Bounds on the pair-binding energy of a 12-site piece of the triangular lattice in the attractive Hubbard model

The sites, with one orbital each, lie on a triangular grid:

                 1
   2       3   4
 5   6   7       8
       9  10  11  12

The 16 nearest-neighbour bonds are 3–4, 5–6–7, 9–10–11–12, 1–4, 2–5, 2–6, 3–7, 4–8, 6–9, 7–9, 7–10, 8–11 and 8–12. The Hamiltonian is H = −t Σ hᵢⱼ + U Σ nᵢ↑nᵢ↓, where hᵢⱼ = Σσ (c†ᵢσ cⱼσ + h.c.) hops along a bond. Here t = 1 and U = −2, so energies are in units of t.

E(N) is the lowest energy of this finite lattice model with N electrons and any spin. We bound Δ = E(8) + E(6) − 2E(7).

Bounds are rounded outwards (lower ones down, upper ones up). Differences and percentages come from the printed numbers.

The one-electron levels are −3.024, −2.307, −1.528, −1.455, −0.189, 0.232, 0.660, 1, 1.212, 1.380, 1.781 and 2.239, so seven free electrons leave an open shell, with one in the orbital at −1.455. Site by site, the frontier orbital is (0.40, −0.04, 0.48, 0.58, −0.04, −0.02, 0.12, −0.04, −0.07, −0.21, −0.36, −0.27) at −1.455.

energy | N = 6 | N = 7 | N = 8 | second difference
free electrons | −13.718 | −15.173 | −16.628 | 0.000
least interaction energy | −6 | −6 | −8 | −2
best determinant found (upper bounds) | −15.553 | −17.292 | −19.465 | −0.434
Lanczos vector (upper bounds) | −15.968 | −17.688 | −19.988 | −0.580

The Lanczos vectors have spins 0, 1/2 and 0. To prove Δ < 0, a lower bound on E(7) must exceed the mean of its neighbours' upper bounds, −17.978. For each N we minimize ⟨H⟩ over moments for which ⟨A†B⟩ is a positive semidefinite matrix and ⟨A†(Σnᵢ − N)⟩ = 0, averaging over the symmetry (2↔5), and verify the dual solution in interval arithmetic. For N = 7 every multiplet has a member with total Sᶻ = ½, so that is fixed too. Rung 0 draws A and B from 1, cᵢσ, nᵢ, nᵢ↑nᵢ↓, cᵢ↑cᵢ↓ and the spins Sᵢ, and each later rung adds a family, all together with adjoints, spin-rotated images and i ↔ j.

rung | added | most moments | seconds | E(6) ≥ | E(7) ≥ | E(8) ≥ | Δ ≥ | Δ ≤
0 | – | 758 | 0.6 | −19.718 | −21.173 | −24.629 | −8.971 | 6.390
1 | nᵢ↓cᵢ↑ on the 12 sites | 1092 | 1.3 | −16.465 | −18.227 | −20.218 | −1.307 | 0.498
2 | c†ⱼ↓cᵢ↑cᵢ↓ on the 16 bonds | 2833 | 16 | −16.402 | −18.086 | −20.171 | −1.197 | 0.216

No rung decides the sign of Δ, which the trial states put at −0.580. The last brackets on the three energies are 0.434, 0.398 and 0.183 wide, which makes that on Δ 1.413 wide, or 244% of the trial states' |Δ|.

Rung 2 gives these bounds when it is told less about the sector. With only the mean number fixed, it admits an equal mixture of 6 and 8 electrons, so no list of operators could prove Δ < 0.

rung 2 with | E(6) ≥ | E(7) ≥ | E(8) ≥ | Δ ≥ | Δ ≤
no condition on Sᶻ | −16.402 | −18.419 | −20.171 | −1.197 | 0.882
only ⟨Σnᵢ⟩ = N | −16.402 | −18.420 | −20.171 | −1.197 | 0.884

These are some of the last rung's uncertified moments, with the symmetry-averaged trial states' in brackets.

moment | N = 6 | N = 7 | N = 8
⟨n₁⟩ | 0.138 (0.033) | 0.262 (0.228) | 0.294 (0.282)
⟨n₂⟩ | 0.476 (0.681) | 0.543 (0.623) | 0.675 (0.700)
⟨n₃⟩ | 0.322 (0.125) | 0.504 (0.305) | 0.614 (0.559)
⟨n₄⟩ | 0.602 (0.230) | 0.824 (0.863) | 1.036 (1.094)
⟨n₆⟩ | 0.680 (0.701) | 0.713 (0.708) | 0.720 (0.704)
⟨n₇⟩ | 0.630 (0.720) | 0.670 (0.665) | 0.739 (0.741)
⟨n₈⟩ | 0.657 (0.752) | 0.680 (0.703) | 0.702 (0.689)
Σ⟨nᵢ↑nᵢ↓⟩ | 1.558 (1.370) | 1.782 (1.503) | 2.149 (1.988)

Around other electron numbers, rung 2 gives:

N | E(N) ≥ | E(N) ≤ | Δ ≥ | trial Δ | Δ ≤
3 | −9.045 | −8.896 | – | – | –
4 | −11.965 | −11.791 | 0.543 | 1.036 | 1.384
5 | −13.994 | −13.650 | −1.067 | −0.459 | 0.229
6 | −16.402 | −15.968 | −0.144 | 0.598 | 1.466
7 | −18.086 | −17.688 | −1.197 | −0.580 | 0.216
8 | −20.171 | −19.988 | 0.846 | 1.565 | 1.931
9 | −21.044 | −20.723 | −1.252 | −0.692 | −0.050
10 | −22.527 | −22.150 | 0.146 | 0.904 | 1.658
11 | −23.110 | −22.673 | – | – | –